The Si–Si′ spin correlation in HSiSi⁻ from energy bounds alone

HSiSi⁻ is linear, in the order H–Si–Si′ along z. It has Si–H = 1.52 Å and Si–Si′ = 2.08 Å. Ĥ is the Coulomb Hamiltonian of 10 electrons (20 more are frozen) in 9 orbitals: 7σ² 8σ² 9σ² 3π⁴ of Hartree–Fock (RHF) in aug-cc-pVDZ, and the 4 virtual combinations closest to the STO-3G space. Its rounded integrals define a finite-basis problem, not the continuum one. Energies are in mEh, with totals counted from E(RHF) = −578.363 Eh. The Fock levels are 7σ −509 (54% on Si), 8σ −376 (35% on H), 9σ −165 (68% on Si′), 3π −76 (56% on Si), 4π 389 (56% on Si′), 10σ 427 (38% on Si′) and 11σ 849 (55% on Si). Percentages are uncertified weights of orbitals on atoms and, below, of vectors in excitations i → a of the RHF determinant (only the largest are listed).

ψ is the lowest of 1436 ¹A₁ states (in C₂v), and A is the Si–Si′ spin correlation, the scalar product of the valence spins on the two atoms. Operators are projected on these states. Atomic orbitals are the valence STO-3G functions, projected on the active orbitals and Löwdin-orthogonalized. Enclose ⟨A⟩ in ψ from the concavity of the lowest energy of Ĥ + λA, using a sharp floor under the second level and these trial states, found anew at each λ in fixed orbitals: configuration interaction with at most a given number of unpaired electrons, the seniority. Bounds are rounded outwards. Widths are taken from the printed bounds; other table entries, intermediate steps and diagnostics use unrounded values.

As exceptions, the worked example's bounds on ⟨A⟩, its δ, each λ* and ratios quoted in the text come from the printed numbers. The Ritz bound U is rounded up, and Temple's L down.

The RHF value is −1.07. A's spectrum lies between A₋ = −6 and A₊ = 0. With ψ as a trial state, the lowest ¹A₁ level of Ĥ + λ(A + 1.1) obeys E₀(λ) ≤ E₀(0) + λ(⟨A⟩ + 1.1). So ⟨A⟩ is enclosed by a Ritz bound U ≥ E₀(0) and Temple's L = E − σ²/(β − E) ≤ E₀(±λ), where E and σ are a trial state's mean energy and spread. β is the second level (at λ = 0, 95% 3π → 4π) rounded down, and is proved by an untimed Cholesky factorization after lifting the lowest state. λ is in mEh.

Seniority 4 (1066 functions) has U = −77.67. At λ = 50, L = −98.293 − 49.512²/(176 + 98.293) ≈ −107.3, so ⟨A⟩ ≥ −1.1 + (−107.23 + 77.67)/50 ≈ −1.70. At λ = −50, L = −70.033 − 44.764²/(140 + 70.033) ≈ −79.58, so ⟨A⟩ ≤ −1.1 + (−77.67 + 79.58)/50 ≈ −1.06.
λ | E | σ | β | L | ⟨A⟩
−200 | −97.69 | 72.2 | 58 | −131.21 | ≤ −0.83
−100 | −72.37 | 51.3 | 116 | −86.32 | ≤ −1.01
−50 | −70.03 | 44.8 | 140 | −79.58 | ≤ −1.06
−20 | −73.24 | 43.0 | 153 | −81.42 | ≤ −0.91
−10 | −75.21 | 42.9 | 157 | −83.15 | ≤ −0.55
0 | −77.68 | 43.1 | 161 | −85.47 | –
10 | −80.67 | 43.6 | 164 | −88.44 | ≥ −2.18
20 | −84.20 | 44.5 | 167 | −92.07 | ≥ −1.82
50 | −98.29 | 49.5 | 176 | −107.23 | ≥ −1.70
100 | −134.58 | 67.8 | 169 | −149.74 | ≥ −1.83
200 | −256.96 | 142 | −46 | −352.07 | ≥ −2.48

Summed over excited states, the uncertified curvature −E₀″(0) is χ = 2×0.875²/408 (90% 3π² → 4π²) + 2×0.175²/512 (42% 3π² → 4π²) + 2×0.304²/602 (23% 7σ → 10σ) + 2×0.254²/773 (50% 9σ 3π² → 4π² 10σ) + … ≈ 0.00536. If the uncertainty δ = U − L(0) = 7.80 and χ stayed constant, ±λ would give a width of 2δ/λ + χλ, which is least, 0.58, at λ* = √(15.60/0.00536) ≈ 54. Of the actual 0.64, rounding aside, about 52% comes from the errors of L, 43% from curvature and the rest from the error of U.

For each trial space, trying round λ in a range set by λ*, the excitation gap and A's spread, and with the width in units of 0.303, the distance from RHF's −1.071 to the uncertified true −1.374:
trial | dimension | ms each | δ | λ* | best λ tried | lower | upper | width
RHF | 1 | <0.1 | 510 | 440 | ±100 | A₋ | A₊ | 20
seniority 0 | 126 | 1 | 250 | 310 | ±100 | −4.5 | A₊ | 15
seniority 2 | 546 | 19 | 200 | 270 | ±100 | −4.0 | A₊ | 13
seniority 4 | 1066 | 140 | 7.8 | 54 | ±50 | −1.70 | −1.06 | 2.1
seniority 6 | 1366 | 290 | 2.3 | 29 | ±20 | −1.55 | −1.20 | 1.2

From seniority 4 to seniority 6, δ shrinks 3.4-fold and the width 1.8-fold. The RHF value, −1.071, is first excluded by seniority 6, and that proves that correlation in this space lowers ⟨A⟩ by 0.12 to 0.48. ⟨A⟩ is negative, as seniority 4 is the first to prove.

Varying Si–Si′, with new orbitals, seniority 6 gives:
Si–Si′ | RHF value | β − U | δ | λ | lower | upper
1.80 Å | −1.1 | 292 | 1.3 | ±20 | −1.47 | −1.25
2.08 Å | −1.07 | 239 | 2.3 | ±20 | −1.55 | −1.20
2.40 Å | −1.02 | 193 | 3.3 | ±20 | −1.63 | −1.14
2.80 Å | −0.91 | 155 | 2.8 | ±20 | −1.60 | −1.11
3.30 Å | −0.76 | 120 | 1.4 | ±20 | −1.40 | −1.04